The monomer–dimer gas on a two-dimensional net with coordination 2, 4 and 5

The infinite net has sites A, B, C and D in each cell (r₁,r₂). The bonds are A–B, A–C, A–C(−1,0), A–D, A–D(0,−1), B–C, C–D, C–D(1,−1) and their translates, where a bare letter means cell 0. Dimers cover bonds, no two sharing a site, with activity z = 1/2. Bound the pressure p = lim (ln Z)/N per site.

Bounds are rounded outwards (lower ones down, upper ones up). Gaps and percentages come from the printed numbers.

By Heilmann–Lieb the matching polynomial's roots are real, with squares x ≤ 4(5 − 1) = 16. So p is the mean of g(x) = ½ ln(1 + (1/2)x), whose derivatives alternate in sign. By Godsil, ⟨xᵏ⟩ counts closed walks of length 2k on the tree of self-avoiding paths.

From A or C, the paths of 1, 2, … steps number 5, 15, 44, 128, 367, and the closed walks of 2, 4, … steps 5, 5² + 1 + 2×4 + 2×3 = 40, 5³ + 2×5×15 + 1² + 2×4² + 2×3² + 44 = 370, then 3676 and 38128.
From B, the paths of 1, 2, … steps number 2, 8, 26, 80, 238, and the closed walks of 2, 4, … steps 2, 2² + 2×4 = 12, 2³ + 2×2×8 + 2×4² + 26 = 98, then 910 and 9050.
From D, the paths of 1, 2, … steps number 4, 16, 44, 122, 358, and the closed walks of 2, 4, … steps 4, 4² + 4×4 = 32, 4³ + 2×4×16 + 4×4² + 44 = 300, then 3014 and 31520.
With three rings of 3 bonds per cell, the mean first departs from that on the tree of all non-reversing paths at k = 3: 289 − 6×3/4 = 569/2.

For k = 0, 1, …, the moments mₖ = ⟨xᵏ⟩ begin 1, 4, 31, 569/2, 2819, 58413/2, 623315/2, 6792983/2. The means of (16 − x)xᵏ begin 12, 33, 423/2, 1733, 31795/2, 311293/2.

A Gauss, Radau or Lobatto rule replaces the spectrum by a few weighted nodes with the same moments up to order K, fixing none, one or both ends of x's range as nodes. The others are the roots of a polynomial that is orthogonal under the weight which vanishes at those ends. The rule integrates a Hermite interpolant of g, whose remainder has one sign, so rules with a node at 0 give lower bounds and the others upper bounds.
K = 1: Lobatto gives (3/4) g(0) + (1/4) g(16), so p ≥ 0.274.
   Gauss gives g(4), so p ≤ 0.550.
K = 2: Radau gives (15/31) g(0) + (16/31) g(31/4), so p ≥ 0.408.
   Radau gives (48/53) g(11/4) + (5/53) g(16) ≈ 0.392 + 0.104, so p ≤ 0.496.
K = 3: Lobatto gives (161/376) g(0) + 0.5369 g(141/22) + (59/1688) g(16) ≈ 0 + 0.3855 + 0.0384, so p ≥ 0.423.
   Gauss, from the roots of 10x² − 107x + 118, gives 0.6646 g(1.248) + 0.3354 g(9.452) ≈ 0.161 + 0.293, so p ≤ 0.454.
K = 4: Radau, from the roots of 708x² − 9826x + 25795, gives 0.3272 g(0) + 0.4341 g(3.516) + 0.2387 g(10.36) ≈ 0 + 0.220 + 0.217, so p ≥ 0.437.
   Radau, from the roots of 1932x² − 18422x + 16609, gives 0.61501 g(1.0082) + 0.3720 g(8.527) + 0.01300 g(16) ≈ 0.126 + 0.309 + 0.014, so p ≤ 0.449.
K = 5: Lobatto, from the roots of 49827x² − 632352x + 1436129, gives 0.3005 g(0) + 0.41914 g(2.9628) + 0.27552 g(9.7282) + 0.004869 g(16) ≈ 0 + 0.19046 + 0.24368 + 0.00535, so p ≥ 0.4394.
   Gauss, from the roots of 16878x³ − 288036x² + 1190524x − 634771, gives 0.50608 g(0.6239) + 0.31656 g(5.518) + 0.17736 g(10.924) ≈ 0.0687 + 0.2096 + 0.1655, so p ≤ 0.4438.
K = 6: Radau, from the roots of 33409x³ − 672268x² + 3773817x − 4977013, gives 0.2446 g(0) + 0.36545 g(1.9028) + 0.25221 g(6.9421) + 0.137774 g(11.2774) ≈ 0 + 0.12216 + 0.18886 + 0.13040, so p ≥ 0.4414.
   Radau, from the roots of 2761737x³ − 43954428x² + 164513985x − 76557517, gives 0.4776 g(0.5409) + 0.3119 g(4.887) + 0.20873 g(10.488) + 0.001768 g(16) ≈ 0.0572 + 0.1928 + 0.1912 + 0.0019, so p ≤ 0.4431.

Gaps are relative to the last row's midpoint, p ≈ 0.442, and some odd K are skipped.
K | p ≥ | p ≤ | gap/p
6 | 0.4414 | 0.4431 | 0.38%
7 | 0.44169 | 0.44237 | 0.15%
8 | 0.44199 | 0.44227 | 0.063%
10 | 0.442085 | 0.442133 | 0.011%
12 | 0.4421015 | 0.4421098 | 0.0019%
14 | 0.4421042 | 0.4421058 | 0.00036%
These rules and 14 exact moments took 1 s. The Mayer series begins 1 − 31/16 + 569/96 − 2819/128 ≈ −17.03, with growing terms. At K = 8, knowing only x ≤ 32 gives p ≤ 0.44232, and having no ceiling p ≤ 0.44237, which multiply the gap by 1.2 and 1.4.

The covered share of the sites is ρ = ⟨zx/(1 + zx)⟩. Its derivatives in x alternate too, and the rules without the top node are Padé approximants. These are the first few.
ρ ≤ 4z/(1 + 4z) ≤ 0.6667
ρ ≥ 16z/(4 + 31z) ≥ 0.4102
ρ ≤ (40z + 118z²)/(10 + 107z + 118z²) ≤ 0.5323
ρ ≥ (2832z + 17356z²)/(708 + 9826z + 25795z²) ≥ 0.4768
ρ ≤ (67512z + 628926z² + 634771z³)/(16878 + 288036z + 1190524z² + 634771z³) ≤ 0.5026
K = 14 gives 0.494761 ≤ ρ ≤ 0.494779. The Bethe approximation, which ignores rings, gives p ≈ 0.4438, and that lies 0.38% of p above the upper bound.